Ground-state bootstrap of three planar rotors with antiferromagnetic coupling

The angles φⱼ have period 2π, and nⱼ = −i ∂/∂φⱼ has no cut-off. H = n₁² + 0.5n₂² + n₃² + V, with
  V = 3 cos(φ₁ − φ₃) + 3 cos(φ₁ − φ₂) − 6 cos 2φ₂ + 3 cos(φ₂ − φ₃) − 6 cos 2φ₃.
Bound the ground energy E₀ on both sides.

Bounds are rounded outwards (lower ones down, upper ones up). Gaps and growth factors come from the printed numbers.

The ground state is invariant under (φ₁, φ₂, φ₃) → (−φ₁, −φ₂, −φ₃) and (φ₁, φ₂, φ₃) → (φ₁ + π, φ₂ + π, φ₃ + π). For an angle θ, write i[H, θ] = 2κm with [θ, m] = i, and V′ = i[m, V]. The stationarity of m sin tθ is the recursion 2κt⟨m cos tθ m⟩ = ⟨V′ sin tθ⟩ − ½κt³⟨cos tθ⟩. For instance, at t = 1:
  θ = φ₁ − φ₃: κ = 2, m = 0.5n₁ − 0.5n₃, V′ = −3 sin(φ₁ − φ₃) − 1.5 sin(φ₁ − φ₂) − 1.5 sin(φ₂ − φ₃) − 6 sin 2φ₃
    ⟨m cos θ m⟩ = (−6 + 12⟨cos(φ₁ + φ₃)⟩ − 4⟨cos(φ₁ − φ₃)⟩ − 3⟨cos(φ₁ − φ₂)⟩ − 3⟨cos(φ₂ − φ₃)⟩ + 6⟨cos(2φ₁ − 2φ₃)⟩ + 3⟨cos(2φ₁ − φ₂ − φ₃)⟩ + 3⟨cos(φ₁ + φ₂ − 2φ₃)⟩ − 12⟨cos(φ₁ − 3φ₃)⟩)/16
  θ = φ₁ − φ₂: κ = 1.5, m = (2n₁ − n₂)/3, V′ = −2 sin(φ₁ − φ₃) − 3 sin(φ₁ − φ₂) − 4 sin 2φ₂ + sin(φ₂ − φ₃)
    ⟨m cos θ m⟩ = (−6 + 8⟨cos(φ₁ + φ₂)⟩ − 2⟨cos(φ₁ − φ₃)⟩ − 3⟨cos(φ₁ − φ₂)⟩ − 4⟨cos(φ₂ − φ₃)⟩ + 4⟨cos(2φ₁ − φ₂ − φ₃)⟩ + 6⟨cos(2φ₁ − 2φ₂)⟩ + 2⟨cos(φ₁ − 2φ₂ + φ₃)⟩ − 8⟨cos(φ₁ − 3φ₂)⟩)/12

For a real periodic F, H is the local energy ε = (H exp F)/exp F plus a positive form in the operators ∂ⱼ − ∂ⱼF. Take
  F = −0.37 cos(φ₁ − φ₃) − 0.46 cos(φ₁ − φ₂) + 1.19 cos 2φ₂ − 0.26 cos(φ₂ − φ₃) + 0.75 cos 2φ₃
  ∂₁F = 0.37 sin(φ₁ − φ₃) + 0.46 sin(φ₁ − φ₂)
  ∂₂F = −0.46 sin(φ₁ − φ₂) − 2.38 sin 2φ₂ + 0.26 sin(φ₂ − φ₃)
  ∂₃F = −0.37 sin(φ₁ − φ₃) − 0.26 sin(φ₂ − φ₃) − 1.5 sin 2φ₃
  ε = −2.8874 + 0.5474 cos(φ₁ + φ₂) + 0.555 cos(φ₁ + φ₃) + 2.2002 cos(φ₁ − φ₃) + 2.2138 cos(φ₁ − φ₂) − 3.62 cos 2φ₂ + 0.6994 cos(φ₂ + φ₃) + 2.4398 cos(φ₂ − φ₃) − 3 cos 2φ₃ + 0.1369 cos(2φ₁ − 2φ₃) + 0.1702 cos(2φ₁ − φ₂ − φ₃) + 0.1587 cos(2φ₁ − 2φ₂) + 0.0962 cos(φ₁ + φ₂ − 2φ₃) − 0.555 cos(φ₁ − 3φ₃) + 0.0598 cos(φ₁ − 2φ₂ + φ₃) − 0.5474 cos(φ₁ − 3φ₂) + 1.4161 cos 4φ₂ − 0.3094 cos(3φ₂ − φ₃) + 0.0507 cos(2φ₂ − 2φ₃) − 0.39 cos(φ₂ − 3φ₃) + 1.125 cos 4φ₃
A sum of squares proves ε ≥ −10.2, so E₀ ≥ −10.2.

At level L, an operator O combines products of up to L of V's exponentials, and of up to L − 1 with one nⱼ. Every state has ⟨O†O⟩ ≥ 0, and the ground state is stationary and has ⟨O†[H, O]⟩ ≥ 0 too. The least and greatest ⟨H⟩ that they allow bound E₀, by exactly checked semidefinite duals. The gap is from the lower bound to the best trial energy, relative to the zero-point energy, E₀ − min V ≈ 6.03.

L | operators | lower, from ⟨O†O⟩ alone | lower | upper | gap | seconds
1 | 14 | −10.22 | −9.94 | none | 0.11 | 0.2
2 | 84 | −9.287 | −9.2778 | −6.56 | 8.5×10⁻⁴ | 25

Trial states give E₀ ≤ −9.10 (a product state) and E₀ ≤ −9.2727 (all |nⱼ| ≤ 13). With constraints left out at level 2:

restriction | lower | distance from the best trial energy grows by
no new operator uses φ₁ − φ₃ | −9.284 | ×2.2
no new operator uses φ₁ − φ₂ | −9.286 | ×2.6
no new operator uses 2φ₃ | −9.320 | ×9.3

The constraints bound other means too. The last two columns are uncertified.

mean of | certified at level 2, with ⟨H⟩ ≤ the trial energy | an optimum of ⟨O†O⟩ ≥ 0 at level 1 | product state
cos(φ₁ − φ₂) | [−0.156, −0.081] | −0.30 | −0.071
cos(φ₁ − φ₃) | [−0.031, 0.041] | −0.25 | 0.069
cos(φ₂ − φ₃) | [−0.871, −0.849] | −0.54 | −0.88
cos 2φ₂ | [0.7957, 0.7993] | 0.80 | 0.81

The harmonic approximation min V + ½Σω, with min V ≈ −15.3 and ω ≈ 1.09, 5.11, 7.36, gives −8.52, which is provably too high.